Energy bounds for the spin-1 Heisenberg chain with Thue–Morse bonds

An infinite chain has spins Sₙ of length 1 (ħ = 1). A bond of type A adds −2 Sₙ·Sₙ₊₁ to H, and one of type B adds Sₙ·Sₙ₊₁. The letters are those of the infinite word that A → AB, B → BA generates. Bound the ground-state energy per site, e.

Bounds are rounded outwards (lower ones down, upper ones up). Gaps come from the printed bounds.

The word begins ABBABAABBAABABBABAABABBA. The letter counts transform by [[1, 1], [1, 1]], with leading eigenvalue 2, so A and B have frequencies 1/2 and 1/2. Counting longer words in the substituted ones gives theirs likewise. Share each term equally among the windows of three spins that hold it. H is the sum of the windows' operators, so e is at least the mean of their lowest levels.

bonds | frequency | operator | lowest level
AA | 1/6 | −S₁·S₂ − S₂·S₃ | −2
AB | 1/3 | −S₁·S₂ + 0.5 S₂·S₃ | −1.7924
BA | 1/3 | 0.5 S₁·S₂ − S₂·S₃ | −1.7924
BB | 1/6 | 0.5 S₁·S₂ + 0.5 S₂·S₃ | −1.5

So e ≥ −1.7783.

On four spins equal shares give −1.7504. Shares may depend on the word, if they still add up along the chain. These optimized and rounded ones do better:

bonds | frequency | operator | lowest level
AAB | 1/6 | −0.3 S₁·S₂ − 0.7 S₂·S₃ | −1
ABA | 1/6 | −S₁·S₂ + S₂·S₃ − S₃·S₄ | −3.5849
ABB | 1/6 | −S₁·S₂ + 0.6 S₂·S₃ + 0.4 S₃·S₄ | −2.3980
BAA | 1/6 | −0.7 S₂·S₃ − 0.3 S₃·S₄ | −1
BAB | 1/6 | 0 | 0
BBA | 1/6 | 0.4 S₁·S₂ + 0.6 S₂·S₃ − S₃·S₄ | −2.3980

So e ≥ −1.7302.

On five spins equal shares give −1.7238. These optimized and rounded ones do better:

bonds | frequency | operator | lowest level
AABA | 1/12 | −0.3 S₁·S₂ − 1.2 S₂·S₃ + 0.5 S₃·S₄ − 0.5 S₄·S₅ | −2.7310
AABB | 1/12 | −0.3 S₁·S₂ − 0.9 S₂·S₃ + 0.3 S₃·S₄ + 0.1 S₄·S₅ | −1.7429
ABAA | 1/12 | −0.5 S₁·S₂ + 0.5 S₂·S₃ − 1.2 S₃·S₄ − 0.3 S₄·S₅ | −2.7310
ABAB | 1/12 | −0.5 S₁·S₂ + 0.4 S₂·S₃ − 0.5 S₃·S₄ + 0.1 S₄·S₅ | −1.7341
ABBA | 1/6 | −0.8 S₁·S₂ + 0.6 S₂·S₃ + 0.6 S₃·S₄ − 0.8 S₄·S₅ | −3.2259
BAAB | 1/6 | 0 | 0
BABA | 1/12 | 0.1 S₁·S₂ − 0.5 S₂·S₃ + 0.4 S₃·S₄ − 0.5 S₄·S₅ | −1.7341
BABB | 1/12 | 0.1 S₁·S₂ − 0.2 S₂·S₃ + 0.2 S₃·S₄ + 0.1 S₄·S₅ | −0.7890
BBAA | 1/12 | 0.1 S₁·S₂ + 0.3 S₂·S₃ − 0.9 S₃·S₄ − 0.3 S₄·S₅ | −1.7429
BBAB | 1/12 | 0.1 S₁·S₂ + 0.2 S₂·S₃ − 0.2 S₃·S₄ + 0.1 S₄·S₅ | −0.7890

So e ≥ −1.7039.

From above, cut the chain into blocks in symmetrized ground states, so that cut bonds average to zero. For example, open blocks have ground energies −2.000 for A, −2.000 for B, −5.507 for AAB, −5.547 for ABA, −4.827 for ABB and −5.292 for BAB. Optimized cuts give e ≤ −0.99999 for blocks of up to 2 spins, −1.333 for 4, −1.465 for 6, −1.503 for 8 and −1.546 for 10. With up to six, the main blocks are ABAAB (30% of the spins), AABAB (24%) and BABAA (7%). After 10 substitutions A and B become blocks of 1024 and 1024 spins that tile the chain with the frequencies of A and B. On them, matrix-product states of bond dimension 16 have energies of at most −1704.08 and −1704.75, so the mean energy over the mean length gives e ≤ −1.664.

In the optimized lower bounds below, each window may pass to the next any operator on their common spins, which can beat the shares printed above. A gap is the distance to −1.664, as a fraction of |e| ≈ 1.664.

spins | words | equal shares | gap | optimized | gap | time
3 | 4 | −1.7783 | 6.9% | −1.7783 | 6.9% | 0.1 s
4 | 6 | −1.7504 | 5.2% | −1.723 | 3.5% | 0.4 s
5 | 10 | −1.7238 | 3.6% | −1.696 | 1.9% | 1 s
6 | 12 | −1.716 | 3.1% | −1.685 | 1.3% | 14 s

Hence −1.685 ≤ e ≤ −1.664. The lower bound comes from the optimized windows of six spins in this table, by a separate certificate that is not printed.